Is there a gap in a qubit chain with the move 001 ↔ 100?

Each site of an infinite chain has the states |0⟩, |1⟩, and H = Σhᵢ, where hᵢ acts on 3 consecutive sites as P₁ + P₂, with orthogonal projectors on
P₁: 2|001⟩ − 3|100⟩
P₂: the span of |011⟩, |110⟩
Bound Δ, the infimum of the positive spectrum over all finite defects and domain walls between zero-energy states.

All bounds are rounded outwards (lower ones down, upper ones up). The percentage width comes from the printed bounds, as does the factor after “at least”, which is rounded down.

The moves conserve the count N(1). Up to period 3, the repeating patterns on which no term acts are 0, 1 and 01.

Upper bounds. H maps a finite defect in such patterns only to other shapes and positions of it, and any positive level among these is at least Δ (z is the Bloch phase per step, tried at ±1). A search of hundreds of defects for low levels gave these examples:
- …111 00 111… only hops, in steps of 1. On it 13H = 39 − 6z − 6z⁻¹. At z = 1 this is 27/13.
- …000 1 000… only hops, in steps of 2. On it 13H = 13 − 6z − 6z⁻¹. At z = 1 this is 1/13.

On 4 sites, h₁+h₂ splits the strings on which it acts into connected classes:
0001 0100 (and 1 more with this spectrum): [[4,−6], [−6,9]]/13, eigenvalues 0, 1
0011 1001 1100: [[17,−6,0], [−6,13,−6], [0,−6,22]]/13, eigenvalues 7/13, 19/13, 2
0110: 2
0111 (and 3 more with this spectrum): 1

On 5 sites, h₁+h₂+h₃ has these classes:
00001 00100 10000 (and 1 more with this spectrum): [[4,−6,0], [−6,13,−6], [0,−6,9]]/13, eigenvalues 0, 7/13, 19/13
00010 01000: [[4,−6], [−6,9]]/13, eigenvalues 0, 1
00011 01001 01100: [[17,−6,0], [−6,13,−6], [0,−6,35]]/13, characteristic polynomial 169x³ − 845x² + 1199x − 451, eigenvalues 0.598, 1.58, 2.82
00110 10010 11000: [[30,−6,0], [−6,13,−6], [0,−6,22]]/13, characteristic polynomial 169x³ − 845x² + 1264x − 516, eigenvalues 0.663, 1.85, 2.48
00111 10011 11001 11100: [[17,−6,0,0], [−6,26,−6,0], [0,−6,26,−6], [0,0,−6,22]]/13, characteristic polynomial (x − 1)(x − 2)(169x² − 676x + 604), eigenvalues 1, (26 − 6√2)/13, 2, (26 + 6√2)/13
01011 (and 5 more with this spectrum): 1
01101 (and 3 more with this spectrum): 2

A short certificate, checked exactly, is M = 0.6{h₁,h₂} + 0.4{h₂,h₃} + {h₁,h₃} + ΣᵢΣ_P aᵢ(P) Pᵢ ≥ 0, where h = ΣP:
projector | a₁, a₂, a₃ | 1 − Σa
P₁ | 0.5, 0.01, 0.43 | 0.06
P₂ | 0.25, 0.05, 0.64 | 0.06
The anticommutators have total weight 1 at each distance up to 2, as in H², and farther terms commute and have products ≥ 0. So the translates of M add up to at most H² − 0.06H, and Δ ≥ 0.06. On each class of connected states on which a term acts, M is
00001 00100 10000 (and 1 more with this spectrum): eigenvalues 0, 0.00115, 1.35
00010 01000: [[4,−6], [−6,9]]/1300, eigenvalues 0, 1/100
00011 01001 01100: eigenvalues 0.0000610, 0.935, 4.00
00110 10010 11000: eigenvalues 0.0132, 1.18, 3.12
00111 10011 11001 11100: eigenvalues 0.142, 0.319, 2.20, 3.70
01011 (and 1 more with this spectrum): 16/25
01101: 3/2
01110 (and 1 more with this spectrum): 289/100
01111 (and 1 more with this spectrum): 1/4
10110: 149/100
10111 (and 1 more with this spectrum): 1/20

Lower bounds. Let εₘ be the least nonzero level of m consecutive terms with open ends. Terms more than 2 apart commute, so their products are ≥ 0, and ‖h‖ ≤ 1. Squaring the block and adding its translates, as Knabe did, then gives Δ ≥ (mεₘ − 2²)/(m − 2), which no length below makes positive. More flexibly, a semidefinite program makes Σᵢⱼhᵢhⱼ/(m − |i − j|) − γΣhᵢ/m + Y⊗1 − 1⊗Y ≥ 0 on the block, where Y acts on the excited states of m − 1 terms, within each class of strings that they connect. Over all translates Y cancels and only distant products are missing, so H² ≥ γH and Δ ≥ γ.
m | largest matrix | εₘ ≥ | in the class of | unknowns in Y | γ | seconds
3 | 4 | 7/13 | 00001 | 13 | 0.0769230 | 0.07
4 | 6 | 0.3876 | 000011 | – | not run | 0.03
5 | 10 | 0.3472 | 0000001 | – | not run | 0.04
6 | 15 | 0.2824 | 00000011 | – | not run | 0.08
7 | 21 | 0.2532 | 000000001 | – | not run | 0.1
8 | 35 | 0.2195 | 0000000011 | – | not run | 0.2
9 | 56 | 0.2005 | 00000000001 | – | not run | 0.4

What mattered at m = 3. Each version of that inequality is limited by a worst block state (uncertified), whose products at distance 0, 1, … add up to about the best γ, in units of its energy. With Y = 0 it has 50, ≈0, 50% of its energy on successive terms (averaged over degenerate states), whereas Y forces equal shares.
version | % of its energy in the leading parts of h | products by distance | γ
Y = 0 | P₁: 100 | 1.000, ≈0, −1.385 | none
full | P₁: 100 | 1.0000, ≈0, −0.9231 | 0.0769230

So 0.0769230 ≤ Δ ≤ 1/13, a width of under 0.001% of the upper bound. The level ε₉ exceeds Δ by a factor of at least 2.6.